A lower bound worked in full for HBAl with B–H at 2.1 Å, (3e, 4o)

The model geometry is linear, with these bond lengths in Å: Al–B 2.18; B–H 1.21. From there B–H is set to 2.1 Å, the pieces moving rigidly. H is the Coulomb Hamiltonian of 3 electrons in the 4 natural orbitals of a ²B₂ CASSCF/cc-pVDZ solution, with 8 inner orbitals (6 a₁, 1 b₁, 1 b₂) kept full.

Orbitals (C2v labels; main atomic weights; outer means beyond the valence shells):
1 (a₁): σ(B–H); H 1s 52%, B 2p 36%
2 (b₂): π(Al–B); B 2p 80%, Al 3p 18%
3 (a₁): σ*(B–H); H 1s 47%, B 2p 35%
4 (b₁): outer π

With E_pq = Σ_σ a†_pσ a_qσ, and leaving out the constant energy of the nuclei and inner orbitals, H = Σ h_pq E_pq + ½ Σ (pq|rs)(E_pq E_rs − δ_qr E_ps). The integrals below, rounded to whole millihartrees (mEh), define this finite model, whose lower bounds say nothing about the continuum. Those not related to them by permutation symmetry are zero.
h₁₁ = −1068, h₂₂ = −826, h₃₃ = −868, h₄₄ = −249, h₁₃ = 14
(11|11) = 438, (22|22) = 369, (33|33) = 453, (44|44) = 428, (11|22) = 271, (11|33) = 433, (11|44) = 415, (22|33) = 293, (22|44) = 268, (33|44) = 411
(12|12) = 11, (13|13) = 149, (14|14) = 64, (23|23) = 15, (24|24) = 6, (34|34) = 44
(11|13) = 53, (12|23) = −12, (13|22) = −78, (13|33) = 41, (13|44) = 46, (14|34) = 11

Enclose its lowest doublet energy E by a trial state and a certificate short enough to check.

Energy bounds are rounded outwards (lower ones down, upper ones up), and floors on eigenvalues and the certificate's constant are rounded down. Gaps come from the printed energies.

The determinant Φ with occupations |2100⟩ has E₀ = 2h₁₁ + h₂₂ + (11|11) + 2(11|22) − (12|12) = −1993. These orthogonal functions have its spin:
E₃₁²Φ/2, with coupling to Φ (13|13) = 149, lies −2h₁₁ + 2h₃₃ − (11|11) + (33|33) − 2(11|22) + 2(22|33) + (12|12) − (23|23) = 455 above it
E₄₁²Φ/2, with coupling to Φ (14|14) = 64, lies −2h₁₁ + 2h₄₄ − (11|11) + (44|44) − 2(11|22) + 2(22|44) + (12|12) − (24|24) = 1627 above it
E₃₂E₂₁Φ, with squared norm 2 and coupling to Φ h₁₃ + (11|13) + (12|23) + (13|22) = −23
On Φ and these, H − E₀ has the lower triangle [0; 149, 455; 64, 44, 1627; −23, 1, 11, 326]. The coefficients 1, −0.29, −0.03, 0.06 give E ≤ −1993 − 51.4254/1.0922 ≤ −2040.08. Full CI, which is numerically exact, gives E ≤ −2041.253, so the correlation energy E₀ − E is 48.253 mEh.

On 3 electrons, H is a sum over pairs of K = (h + h′)/2 + v, where h and h′ act on the pair's two electrons and v is their repulsion. A doublet has on average 1.5 singlet and 1.5 triplet pairs. Each costs at least K's lowest eigenvalue for its spin (the D condition). The normalized pair 11 has 2×(−1068)/2 + 438 = −630.0, and 12 has (−1068 − 826)/2 + 271 ± 11. Here are K's blocks, as rounded lower triangles, each with a floor on its eigenvalues that was proved by exact elimination.
Singlet 11, 13, 22, 33, 44: [−630.0; 84.9, −386.0; 11.0, −17.0, −457.0; 149.0, 67.9, 15.0, −415.0; 64.0, 15.6, 6.0, 44.0, 179.0] ≥ −714.6
Singlet 12, 23: [−665.0; −83.0, −539.0] ≥ −706.3
Singlet 14, 34: [−179.5; 64.0, −103.5] ≥ −216.0
Singlet 24: −263.5
Triplet 12, 23: [−687.0; 59.0, −569.0] ≥ −711.5
Triplet 13: −684.0
Triplet 14, 34: [−307.5; 42.0, −191.5] ≥ −321.2
Triplet 24: −275.5
So E ≥ −1.5×714.6 − 1.5×711.5 ≥ −2139.2, a gap of 203% of the correlation energy.

Holes give the Q condition. The full shell has the Fock elements F₁₁ = −1068 + 438 + 2×271 − 11 + 2×433 − 149 + 2×415 − 64 = 1384, F₂₂ = −826 + 369 + 2×271 − 11 + 2×293 − 15 + 2×268 − 6 = 1175, F₃₃ = −868 + 453 + 2×433 − 149 + 2×293 − 15 + 2×411 − 44 = 1651, F₄₄ = −249 + 428 + 2×415 − 64 + 2×268 − 6 + 2×411 − 44 = 2253 and F₁₃ = 45, and the energy tr(h + F) = 3452. Its 5 holes have −F for h and the same repulsion, and form 4 singlet and 6 triplet pairs.
Singlet 11, 13, 22, 33, 44: [−254.0; 59.0, −176.8; 11.0, −17.0, −218.5; 149.0, 42.1, 15.0, −372.5; 64.0, 15.6, 6.0, 44.0, −698.5] ≥ −709.5
Singlet 12, 23: [−357.8; −101.3, −398.5] ≥ −481.5
Singlet 14, 34: [−430.3; 45.8, −521.0] ≥ −540.2
Singlet 24: −583.0
Triplet 12, 23: [−379.8; 77.3, −428.5] ≥ −485.2
Triplet 13: at least −474.8
Triplet 14, 34: [−558.3; 23.8, −609.0] ≥ −618.5
Triplet 24: −595.0
So E ≥ 3452 − 4×709.5 − 6×618.5 = −3097.0, a gap of 2188%.

Subtracting squares first does better. Let γ_pq = ⟨E_pq⟩ and Γ_pq,rs = Σ_στ ⟨a†_pσ a†_qτ a_sτ a_rσ⟩ = Γ_qp,sr = Γ_rs,pq in a real state, so that ⟨H⟩ = Σ h_pq γ_pq + ½ Σ (pr|qs) Γ_pq,rs. ‖B‖² is ⟨B†B⟩ summed over any spin components, P†_pq = a†_p↑a†_q↓ + a†_q↑a†_p↓ (one term if p = q), and σ_pq = a†_p σ a_q with Pauli's matrices.
s₁ = ‖P†₁₃ + 0.94P†₁₁ + 0.29P†₃₃ + 0.04P†₂₂‖² = 2.9693 − 1.8836γ₁₁ − 0.0016γ₂₂ − 1.0841γ₃₃ − 2.46γ₁₃ + 0.4418Γ₁₁,₁₁ + Γ₁₃,₁₃ + Γ₁₃,₃₁ + 0.0008Γ₂₂,₂₂ + 0.04205Γ₃₃,₃₃ + 1.88Γ₁₁,₁₃ + 0.0376Γ₁₁,₂₂ + 0.2726Γ₁₁,₃₃ + 0.08Γ₁₃,₂₂ + 0.58Γ₁₃,₃₃ + 0.0116Γ₂₂,₃₃
s₂ = ‖σ₁₃ − 0.29σ₃₁ + 0.13σ₂₂‖² = 0.2523γ₁₁ + 0.0507γ₂₂ + 3γ₃₃ − 2.1682Γ₁₃,₁₃ − 1.0841Γ₁₃,₃₁ − 0.0507Γ₂₂,₂₂ + 1.74Γ₁₁,₃₃ − 0.3692Γ₁₂,₂₃ − 0.1846Γ₁₂,₃₂
s₃ = ‖P†₂₂ − 0.1P†₁₃ + 0.06P†₁₁ + 0.02P†₃₃‖² = 1.024 − 0.0136γ₁₁ − γ₂₂ − 0.0104γ₃₃ + 0.016γ₁₃ + 0.0018Γ₁₁,₁₁ + 0.01Γ₁₃,₁₃ + 0.01Γ₁₃,₃₁ + 0.5Γ₂₂,₂₂ + 0.0002Γ₃₃,₃₃ − 0.012Γ₁₁,₁₃ + 0.06Γ₁₁,₂₂ + 0.0012Γ₁₁,₃₃ − 0.2Γ₁₃,₂₂ − 0.004Γ₁₃,₃₃ + 0.02Γ₂₂,₃₃
s₄ = ‖σ₄₄‖² = 3γ₄₄ − 3Γ₄₄,₄₄

In ⟨H⟩ − 104.7s₁ − 54.8s₂ − 53.1s₃ − 164.8s₄, these coefficients change:
constant: −2.9693×104.7 − 1.024×53.1 ≥ −365.27
γ₁₁: −1068 + 1.8836×104.7 − 0.2523×54.8 + 0.0136×53.1 ≈ −883.89
γ₂₂: −826 + 0.0016×104.7 − 0.0507×54.8 + 53.1 ≈ −775.51
γ₃₃: −868 + 1.0841×104.7 − 3×54.8 + 0.0104×53.1 ≈ −918.34
γ₄₄: −249 − 3×164.8 = −743.4
γ₁₃: 28 + 2.46×104.7 − 0.016×53.1 ≈ 284.71
Γ₁₁,₁₁: 219 − 0.4418×104.7 − 0.0018×53.1 ≈ 172.65
Γ₁₃,₁₃: 433 − 104.7 + 2.1682×54.8 − 0.01×53.1 ≈ 446.59
Γ₁₃,₃₁: 149 − 104.7 + 1.0841×54.8 − 0.01×53.1 ≈ 103.18
Γ₂₂,₂₂: 184.5 − 0.0008×104.7 + 0.0507×54.8 − 0.5×53.1 ≈ 160.64
Γ₃₃,₃₃: 226.5 − 0.04205×104.7 − 0.0002×53.1 ≈ 222.09
Γ₄₄,₄₄: 214 + 3×164.8 = 708.4
Γ₁₁,₁₃: 106 − 1.88×104.7 + 0.012×53.1 ≈ −90.2
Γ₁₁,₂₂: 11 − 0.0376×104.7 − 0.06×53.1 ≈ 3.88
Γ₁₁,₃₃: 149 − 0.2726×104.7 − 1.74×54.8 − 0.0012×53.1 ≈ 25.04
Γ₁₂,₂₃: −24 + 0.3692×54.8 ≈ −3.77
Γ₁₂,₃₂: −156 + 0.1846×54.8 ≈ −145.88
Γ₁₃,₂₂: −24 − 0.08×104.7 + 0.2×53.1 ≈ −21.76
Γ₁₃,₃₃: 82 − 0.58×104.7 + 0.004×53.1 ≈ 21.49
Γ₂₂,₃₃: 15 − 0.0116×104.7 − 0.02×53.1 ≈ 12.72
Sharing each, unrounded, among its equal moments gives new integrals, and a new K.
Singlet 11, 13, 22, 33, 44: [−538.60; 36.88, −351.35; 3.88, −15.38, −454.22; 25.04, 115.85, 12.72, −474.17; 64.00, 15.56, 6.00, 44.00, 673.40] ≥ −549.02
Singlet 12, 23: [−547.70; −3.65, −538.93] ≥ −549.03
Singlet 14, 34: [−334.65; 128.18, −375.87] ≥ −485.09
Singlet 24: at least −485.46
Triplet 12, 23: [−569.70; −0.12, −568.93] ≥ −569.72
Triplet 13: at least −557.71
Triplet 14, 34: [−462.65; 106.18, −463.87] ≥ −569.45
Triplet 24: at least −497.46
So E ≥ −365.27 − 1.5×549.03 − 1.5×569.72 ≥ −2043.40, a gap of 4.4%, and with the short trial state −2043.40 ≤ E ≤ −2040.08.

What each square buys, with the weights optimized afresh each time:
square | E ≥ with those up to it | E ≥ with all but it
s₁ | −2068.5 | −2135.5
s₂ | −2056.1 | −2067.1
s₃ | −2045.0 | −2055.7
s₄ | −2043.4 | −2045.0

A semidefinite program over all squares of aa, a†a† and a†a (DQG) certifies −2042.479 (a gap of 2.5%, in 0.02 s). Adding T1 and T2′, the sums of two squares of cubic operators whose three-electron terms cancel, gives −2041.254 (exact but for rounding).